Moment hierarchy for the spin-1/2 XY model on a bond-depleted triangular lattice, J = (1, 1, 1)

Spins 1/2 with Pauli matrices X, Y, Z sit on an infinite triangular lattice with 4/9 of its bonds removed. Its 2D cell has three sites (A1, A2, B), and A2(−1,1) is A2 shifted by (−1,1) cells. Each cell's five bonds form three symmetry classes:
class 1, J₁ = 1: A1–A2, A1–A2(−1,1) (making chains)
class 2, J₂ = 1: A1–B(0,1), A2–B (making three-site paths)
class 3, J₃ = 1: A1–A2(−1,0) (making dimers)
H = Σ J (XᵢXⱼ + YᵢYⱼ) counts each bond once. Bound the ground-state energy per site, e.

Bounds and proved ranges are rounded outwards (lower ends down, upper ends up). Gaps and percentages come from the printed numbers.

Let t₁, t₂, t₃ be the means of ⟨XX + YY⟩ over each class. Then e = (2/3)t₁ + (2/3)t₂ + (1/3)t₃. Averaged over spin rotations about z, a bond has ⟨XX⟩ = ⟨YY⟩ = t/2. Squares give a first bound. Products are symmetrized, so that anticommuting strings cancel, and a string outside H is bounded by ±1.
Call A1 site 0 and A2, A2(−1,1), B(0,1), A2(−1,0) sites 1 to 4, with T₁ = X₀X₁+X₀X₂+Y₀Y₁+Y₀Y₂, T₂ = X₀X₃+Y₀Y₃ and T₃ = X₀X₄+Y₀Y₄. For V = 4.2 + 0.5 T₁ + T₂ + 0.5 T₃,
  0 ≤ V² = 17.64 + 4.2 T₁ + 8.4 T₂ + 4.2 T₃ + 0.25 T₁² + T₁T₂ + 0.5 T₁T₃ + T₂² + T₂T₃ + 0.25 T₃².
On average T₁ = 2t₁, T₂ = t₂, T₃ = t₃, T₁² ≤ 12, T₁T₂ ≤ 4, T₁T₃ ≤ 4, T₂² ≤ 4, T₂T₃ ≤ 2 and T₃² ≤ 4, so 8.4 t₁ + 8.4 t₂ + 4.2 t₃ ≥ −33.64.
Multiplying by 5/63 gives e ≥ −2.6699.

Any state bounds e from above. These repeat a unit along the given cell vectors, perhaps with commuting or disjoint gates on top, so that interval arithmetic can evaluate them on the infinite lattice.
optimized unit | repeated by | e ≤
twelve unentangled spins | (2,2) (1,−1) | −1.3297
twelve spins with 20 commuting gates exp(−iθSᶻSᶻ), one a bond, in local axes | (2,2) (1,−1) | −1.4651
one 12-site cluster | (2,2) (1,−1) | −1.4488
one 12-site cluster joined by three 4-site gates | (2,2) (1,−1) | −1.4843

The matrix ⟨P†Q⟩ over any list of operators is positive semidefinite in every state. A ground state averaged over symmetries keeps its energy, so entries can be equated under translations and 4 point operations, and many vanish or coincide by spin symmetries and time reversal. Optimizing over the remaining entries, or moments, is a semidefinite program, whose dual certificate is verified in interval arithmetic. Lists are centred on A1 and B, with 1 included, and reach is the sum of an operator's sites' distances from the centre, in bonds. For example, with A1, A2, B(0,1), A2(−1,0) as sites 0 to 3, the matrix's real part includes
P \ Q | X₀ | X₁ | X₂ | iZ₀Y₂ | iZ₀Y₃
X₀ | 1 | (1/2)t₁ | (1/2)t₂ | (1/2)t₂ | (1/2)t₃
X₁ | (1/2)t₁ | 1 | ⟨X₁X₂⟩ | 0 | 0
X₂ | (1/2)t₂ | ⟨X₁X₂⟩ | 1 | −⟨Z₀Z₂⟩ | 0
iZ₀Y₂ | (1/2)t₂ | 0 | −⟨Z₀Z₂⟩ | 1 | ⟨Y₂Y₃⟩
iZ₀Y₃ | (1/2)t₃ | 0 | 0 | ⟨Y₂Y₃⟩ | 1

rung | operators added (how many at each centre) | moments | e ≥ | relative gap to −1.4843 | uncertified t₁, t₂, t₃ | seconds
1 | X, Y, Z to reach 1 (15+9); H's own bond strings to reach 1 (8+4) | 16 | −2.3571 | 59% | −1.41, −1.41, −1.41 | <0.1
2 | X, Y, Z to reach 3 (87+69); H's own bond strings to reach 4 (36+20) | 186 | −2.0054 | 35% | −1.11, −1.39, −1.00 | <0.1
3 | other Pauli strings on bonds to reach 3 (98+56) | 431 | −1.7055 | 15% | −0.91, −1.19, −0.91 | 0.2
4 | products of spins two steps apart to reach 2 (144+63) | 1147 | −1.6488 | 11% | −0.88, −1.13, −0.93 | 0.7
5 | three-spin products to reach 2 (162+27) | 1361 | −1.6208 | 9.2% | −0.85, −1.13, −0.90 | 1
6 | H's own bond strings to reach 6 (76+56); other Pauli strings on bonds to reach 6 (266+196); products of spins two steps apart to reach 3 (216+99); three-spin products to reach 3 (432+189) | 4133 | −1.5761 | 6.2% | −0.82, −1.09, −0.89 | 26
Three-spin products live on connected triples.

Starting from rung 5's −1.6208, each group of operators is either dropped or extended by one shell, and the extensions' gains were used to choose rung 6:
operators | e ≥ if dropped | next reach (how many) | moments | e ≥ if extended
X, Y, Z | −1.6439 | 4 (147+117) | 2167 | −1.6168
H's own bond strings | −1.6280 | 5 (68+48) | 1701 | −1.6176
other Pauli strings on bonds | −1.6492 | 4 (126+70) | 1508 | −1.6129
products of spins two steps apart | −1.6557 | 3 (216+99) | 1845 | −1.6054
three-spin products | −1.6488 | 3 (432+189) | 1820 | −1.5977
Dropping products of spins two steps apart costs most, 0.0349 or 26% of that rung's gap. Of the extensions that were run, that of three-spin products gains most, 0.0231 or 17% of that rung's gap.

Rung 6 raises the −2.6699 worked out above to −1.5761, with a separate certificate that isn't printed. So −1.5761 ≤ e ≤ −1.4843, which is 0.1546 to 0.2464 below the unentangled state's −1.3297. Diagonalizing 15 sites with periods (2,−1) (1,−3) gives an uncertified −1.4520, which the upper bound rules out for the infinite lattice. Minimizing and maximizing a mean under rung 5 and e ≤ −1.4843 bounds it too.
symmetry-averaged mean | rung 6, uncertified | best trial state | proved range
t₁ | −0.824 | −0.763 | −1.263 to −0.257
t₂ | −1.094 | −1.119 | −1.399 to −0.547
t₃ | −0.893 | −0.690 | −1.558 to 0.195
XX on A1–B (2 steps) | 0.150 | not run | −0.052 to 0.394
XX on A1–A1(1,0) (2 steps) | 0.088 | not run | −0.297 to 0.415
XX on A1–A2(0,−1) (3 steps) | −0.312 | not run | −0.629 to 0.379
XX on A1–B(1,0) (3 steps) | −0.353 | not run | not run
XX on A1–B(0,−1) (4 steps) | 0.405 | not run | not run

At other values of J₂, rung 5 and a state with commuting gates, its repeating unit and angles chosen afresh for each row, give these bounds, beside the rung's uncertified means:
J₂ | e ≥ | e ≤ | relative gap | t₁ | t₂ | t₃ | XX on A1–B
0.25 | −1.2174 | −1.1311 | 7.6% | −1.16 | −0.40 | −1.14 | 0.08
0.5 | −1.3070 | −1.1613 | 13% | −1.09 | −0.68 | −1.06 | 0.13
0.75 | −1.4453 | −1.2914 | 12% | −0.96 | −0.96 | −0.97 | 0.16
1.25 | −1.8179 | −1.6479 | 10% | −0.76 | −1.23 | −0.87 | 0.18
1.5 | −2.0268 | −1.8381 | 10% | −0.70 | −1.28 | −0.86 | 0.17
2 | −2.4626 | −2.2372 | 10% | −0.62 | −1.33 | −0.83 | 0.16